Anticommuting sets for a compass model on an infinite ladder with crossed diagonals

Each site has a spin ½ with Pauli matrices X, Y, Z, and a string is a product of these. H is the sum of h over all shifts of the site numbers by multiples of 2. Enclose the ground-state energy per cell, e₀, for
  (a) h = −Z₁Z₂ − X₁X₃ − X₁X₄ − Y₂Y₃ − X₂X₄
  (b) h = −2Y₁Y₂ + 3X₁X₃ − 2Z₁Z₄ − 2Z₂Z₃ + 3X₂X₄
  (c) h = 3Y₁Y₂ + 3Z₁Z₃ + X₁X₄ + X₂X₃ + 3Z₂Z₄

Bounds are rounded outwards (lower ones down, upper ones up). Percentages come from the rounded numbers as printed.

(a) Giving each term its own lowest eigenvalue, e₀ ≥ −5. After averaging the state over shifts, a string and its shifts have the same mean. These terms anticommute:
  Z₁Z₂ with X₁X₃, X₁X₄, Y₂Y₃, X₂X₄
  X₁X₃ with Y₂Y₃, Z₃Z₄
  X₁X₄ with Z₃Z₄, Y₄Y₅
  Y₂Y₃ with X₂X₄, Z₃Z₄, X₃X₅, X₃X₆
  X₂X₄ with Z₃Z₄, Y₄Y₅
A sum Σ aP of mutually anticommuting strings squares to Σ a², so it is at least −√(Σ a²). Splitting the terms into such groups,
  −Z₁Z₂ − X₁X₃ − Y₂Y₃ ≥ −√(1 + 1 + 1) = −√3
  −X₁X₄ − X₂X₄ ≥ −2 (term by term)
and e₀ ≥ −2 − √3 ≥ −3.7321.

Putting a = ⟨P⟩ gives Σ⟨P⟩² ≤ 1 on any such set. These inequalities can be added with weights, even where the sets overlap. The weighted sets
  1 × {Z₁Z₂, X₁X₃, Y₂Y₃}
  1 × {Z₁Z₂, Y₂Y₃, X₂X₄}
  1 × {X₁X₄, Z₃Z₄, Y₄Y₅}
add up to 3⟨Z₁Z₂⟩² + ⟨X₁X₃⟩² + ⟨X₁X₄⟩² + 3⟨Y₂Y₃⟩² + ⟨X₂X₄⟩² ≤ 3. By Cauchy–Schwarz, with each squared coupling divided by its coefficient in that sum,
  ⟨h⟩² ≤ 3·(1/3 + 1 + 1 + 1/3 + 1) = 11,
so e₀ ≥ −√11 ≥ −3.3167.

For an upper bound, take the state (unnormalized, with Z = 1 on ↑), repeated every two sites:
  5|↑↑⟩ − 6|↑↓⟩ − 6|↓↑⟩ + 5|↓↓⟩ on sites 2 and 3, with ⟨X₂⟩ = ⟨X₃⟩ = −60/61, ⟨Z₂⟩ = ⟨Z₃⟩ = 0, ⟨Y₂Y₃⟩ = 11/61
A term's mean is the product of its parts' means in the blocks. This gives ⟨h⟩ = −(−60/61)·(−60/61) − (−60/61)·(−60/61) − 11/61 − (−60/61)·(−60/61) ≤ −3.0827.

Hence −3.3167 ≤ e₀ ≤ −3.0827, a gap of 7.6% of the trial energy's depth below the spectrum's mean (at 0). A ring of 12 sites gives −3.167 (uncertified).

(b) Term by term, e₀ ≥ −12. These terms anticommute:
  Y₁Y₂ with X₁X₃, Z₁Z₄, Z₂Z₃, X₂X₄
  X₁X₃ with Z₁Z₄, Z₂Z₃, Y₃Y₄, Z₃Z₆
  Z₁Z₄ with X₂X₄, Y₃Y₄, X₄X₆
  Z₂Z₃ with X₂X₄, Y₃Y₄, X₃X₅
  X₂X₄ with Y₃Y₄, Z₄Z₅
Grouping the terms,
  −2Y₁Y₂ + 3X₁X₃ − 2Z₂Z₃ ≥ −√(4 + 9 + 4) = −√17
  3X₂X₄ − 2Z₁Z₄ ≥ −√(9 + 4) = −√13
and e₀ ≥ −√13 − √17 ≥ −7.7287.

The weighted sets
  1 × {Y₁Y₂, X₁X₃, Z₂Z₃}
  1 × {Y₁Y₂, Z₁Z₄, X₂X₄}
add up to 2⟨Y₁Y₂⟩² + ⟨X₁X₃⟩² + ⟨Z₁Z₄⟩² + ⟨Z₂Z₃⟩² + ⟨X₂X₄⟩² ≤ 2. By Cauchy–Schwarz,
  ⟨h⟩² ≤ 2·(4/2 + 9 + 4 + 4 + 9) = 56,
so e₀ ≥ −2√14 ≥ −7.4834.

For an upper bound, start from the uniform mixture with X₁X₃ = X₂X₄ = X₃X₅ = X₄X₆ = −1, repeated every four sites. With c = cos θ and s = sin θ, U = exp(iθG/2) has U†PU = cP + i·sPG if P anticommutes with G. Apply U, with all its repeats, in turn for
  G = Y₃X₅Z₆, c₁ = 40/41, s₁ = −9/41
  G = X₃Y₅Z₈, c₂ = 40/41, s₂ = −9/41
Only products of the fixed strings have nonzero means in the starting state, so ⟨Y₁Y₂⟩ = ⟨Z₂Z₃⟩ = ⟨Y₃Y₄⟩ = ⟨Z₄Z₅⟩ = 0, ⟨X₁X₃⟩ = ⟨X₂X₄⟩ = ⟨X₃X₅⟩ = ⟨X₄X₆⟩ = −c₁c₂ = −1600/1681, ⟨Z₁Z₄⟩ = −c₁s₂ = 360/1681, ⟨Z₃Z₆⟩ = −s₁c₂ = 360/1681. The terms of h and of its shift by 2 give e₀ ≤ [3·(−1600/1681) − 2·(360/1681) + 3·(−1600/1681) + 3·(−1600/1681) − 2·(360/1681) + 3·(−1600/1681)]/2 ≤ −6.1392.

Hence −7.4834 ≤ e₀ ≤ −6.1392, a gap of 22% of the trial energy's depth below the spectrum's mean (at 0). A ring of 12 sites gives −6.525.

(c) Term by term, e₀ ≥ −11. These terms anticommute:
  Y₁Y₂ with Z₁Z₃, X₁X₄, X₂X₃, Z₂Z₄
  Z₁Z₃ with X₁X₄, X₂X₃, Y₃Y₄, X₃X₆
  X₁X₄ with Z₂Z₄, Y₃Y₄, Z₄Z₆
  X₂X₃ with Z₂Z₄, Y₃Y₄, Z₃Z₅
  Z₂Z₄ with Y₃Y₄, X₄X₅
Grouping the terms,
  3Y₁Y₂ + X₂X₃ + 3Z₁Z₃ ≥ −√(9 + 1 + 9) = −√19
  X₁X₄ + 3Z₂Z₄ ≥ −√(1 + 9) = −√10
and e₀ ≥ −√10 − √19 ≥ −7.5212.

The weighted sets
  1 × {Y₁Y₂, Z₁Z₃, X₂X₃}
  1 × {Y₁Y₂, X₁X₄, Z₂Z₄}
add up to 2⟨Y₁Y₂⟩² + ⟨Z₁Z₃⟩² + ⟨X₁X₄⟩² + ⟨X₂X₃⟩² + ⟨Z₂Z₄⟩² ≤ 2. By Cauchy–Schwarz,
  ⟨h⟩² ≤ 2·(9/2 + 9 + 1 + 1 + 9) = 49,
so e₀ ≥ −7.

For an upper bound, take these blocks side by side, repeated every four sites:
  7|↑↓⟩ − |↓↑⟩ on sites 1 and 2, with ⟨X₁⟩ = ⟨X₂⟩ = 0, ⟨Z₁⟩ = 24/25, ⟨Z₂⟩ = −24/25, ⟨Y₁Y₂⟩ = −7/25
  |↑↓⟩ − 7|↓↑⟩ on sites 3 and 4, with ⟨X₃⟩ = ⟨X₄⟩ = 0, ⟨Z₃⟩ = −24/25, ⟨Z₄⟩ = 24/25, ⟨Y₃Y₄⟩ = −7/25
The terms of h and of its shift by 2 give e₀ ≤ [3·(−7/25) + 3·(24/25)·(−24/25) + 3·(−24/25)·(24/25) + 3·(−7/25) + 3·(−24/25)·(24/25) + 3·(24/25)·(−24/25)]/2 = −6.3696.

Hence −7 ≤ e₀ ≤ −6.3696, a gap of 9.9% of the trial energy's depth below the spectrum's mean (at 0). A ring of 12 sites gives −6.473.